Twelve impenetrable particles of unequal masses

Point particles of masses 4, 1, 6, 4, 4, 3, 6, 2, 3, 2, 3 and 4 keep that order in a hard box of length 1. H = −Σ(1/mᵢ)∂ᵢ², and ψ vanishes at every contact, so this is a billiard in a 12-simplex. Bound its ground energy E, in units of π².

Bounds are rounded outwards (lower ones down, upper ones up). Percentages come from the printed bounds.

Equal masses m are free fermions with E = 650/m, and adding mass lowers E, so 325/3 ≤ E ≤ 650.

Let s₀, …, s₁₂ be the gaps. Their product φ is positive, and its local energy Hφ/φ, whose minimum is a lower bound (Barta), is 1/(2s₀s₁) + 2/(s₁s₂) + 1/(3s₂s₃) + 1/(2s₃s₄) + 1/(2s₄s₅) + 2/(3s₅s₆) + 1/(3s₆s₇) + 1/(s₇s₈) + 2/(3s₈s₉) + 1/(s₉s₁₀) + 2/(3s₁₀s₁₁) + 1/(2s₁₁s₁₂). Apply AM–GM with the weights (5, 8, 2, 5, 4, 5, 3, 6, 4, 6, 4, 5)/57. The resulting monomial is least at s = (5, 13, 10, 7, 9, 9, 8, 9, 10, 10, 10, 9, 5)/114, so π²E ≥ 8×57³/(5¹⁰·7⁷·8¹⁶·9³⁶·10⁴⁰·12²²·13¹³·15⁵·16⁴·18³·20¹⁵)^(1/57), or E ≥ 133.4.

Dropping the kinetic energy of every (k + 1)-th particle turns it into a wall that may stand anywhere. A block between walls costs e/length², and by Hölder the blocks together cost at least (Σ∛e)³. Unequal blocks are triangles and tetrahedra, certified by finite elements. Their e and all cube roots are rounded down.

k | frozen particles | blocks' masses and e | cost
1 | 1, 3, 5, 7, 9, 11 | (1) 1; (4) 1/4; (3) 1/3; (2) 1/2; (2) 1/2; (4) 1/4 | (1 + 0.629 + 0.693 + 0.793 + 0.793 + 0.629)³ ≥ 93.39
1 | 2, 4, 6, 8, 10, 12 | (4) 1/4; (6) 1/6; (4) 1/4; (6) 1/6; (3) 1/3; (3) 1/3 | (0.629 + 0.550 + 0.629 + 0.550 + 0.693 + 0.693)³ ≥ 52.48
2 | 1, 4, 7, 10 | (1, 6) 2.475; (4, 3) 1.450; (2, 3) 2.062; (3, 4) 1.450 | (1.352 + 1.131 + 1.272 + 1.131)³ ≥ 116.6
2 | 2, 5, 8, 11 | (4) 1/4; (6, 4) 1.031; (3, 6) 1.214; (3, 2) 2.062; (4) 1/4 | (0.629 + 1.010 + 1.066 + 1.272 + 0.629)³ ≥ 97.71
2 | 3, 6, 9, 12 | (4, 1) 2.812; (4, 4) 5/4; (6, 2) 1.555; (2, 3) 2.062 | (1.411 + 1.077 + 1.158 + 1.272)³ ≥ 118.9
3 | 1, 5, 9 | (1, 6, 4) 5.857; (3, 6, 2) 4.622; (2, 3, 4) 4.953 | (1.802 + 1.665 + 1.704)³ ≥ 138.2
3 | 2, 6, 10 | (4) 1/4; (6, 4, 4) 3.062; (6, 2, 3) 4.358; (3, 4) 1.450 | (0.629 + 1.452 + 1.633 + 1.131)³ ≥ 113.7
3 | 3, 7, 11 | (4, 1) 2.812; (4, 4, 3) 3.888; (2, 3, 2) 6.265; (4) 1/4 | (1.411 + 1.572 + 1.843 + 0.629)³ ≥ 162.3
3 | 4, 8, 12 | (4, 1, 6) 5.466; (4, 3, 6) 3.381; (3, 2, 3) 5.325 | (1.761 + 1.500 + 1.746)³ ≥ 125.5

Each particle moves in k of its k + 1 rows, so E ≥ 93.39 + 52.48 ≥ 145.8, E ≥ (116.6 + 97.71 + 118.9)/2 ≥ 166.6 and E ≥ (138.2 + 113.7 + 162.3 + 125.5)/3 ≥ 179.9. From above, try Πsᵃ, with a power a for each gap.

gap | adjacent Σ1/m | a | Σ(1/m)/(2a − 1) | mean s
s₀ | 1/4 | 1 | 1/4 | 3/48.5 = 0.062
s₁ | 1/4 + 1 = 5/4 | 7/4 | 1/2 | 4.5/48.5 = 0.093
s₂ | 1 + 1/6 = 7/6 | 7/4 | 7/15 | 4.5/48.5 = 0.093
s₃ | 1/6 + 1/4 = 5/12 | 5/4 | 5/18 | 3.5/48.5 = 0.072
s₄ | 1/4 + 1/4 = 1/2 | 5/4 | 1/3 | 3.5/48.5 = 0.072
s₅ | 1/4 + 1/3 = 7/12 | 5/4 | 7/18 | 3.5/48.5 = 0.072
s₆ | 1/3 + 1/6 = 1/2 | 5/4 | 1/3 | 3.5/48.5 = 0.072
s₇ | 1/6 + 1/2 = 2/3 | 3/2 | 1/3 | 4/48.5 = 0.082
s₈ | 1/2 + 1/3 = 5/6 | 3/2 | 5/12 | 4/48.5 = 0.082
s₉ | 1/3 + 1/2 = 5/6 | 3/2 | 5/12 | 4/48.5 = 0.082
s₁₀ | 1/2 + 1/3 = 5/6 | 3/2 | 5/12 | 4/48.5 = 0.082
s₁₁ | 1/3 + 1/4 = 7/12 | 5/4 | 7/18 | 3.5/48.5 = 0.072
s₁₂ | 1/4 | 1 | 1/4 | 3/48.5 = 0.062

With Σ(2a + 1) = 48.5 and the fourth column's sum, Dirichlet's integral gives π²E ≤ 47.5×46.5×(859/180)/4. A polynomial factor improves on it:

degree | terms | E ≤ | excess over 179.9 | time
0 | 1 | 267.0 | 48% | 10 ms
1 | 13 | 265.5 | 48% | 10 ms
2 | 91 | 243.1 | 35% | 30 ms
3 | 455 | 237.9 | 32% | 0.7 s

So 179.9 ≤ E ≤ 237.9, where the lower bound is that of k = 3. The last trial state has the mean gaps (0.058, 0.096, 0.094, 0.068, 0.071, 0.075, 0.071, 0.079, 0.085, 0.085, 0.085, 0.075, 0.058).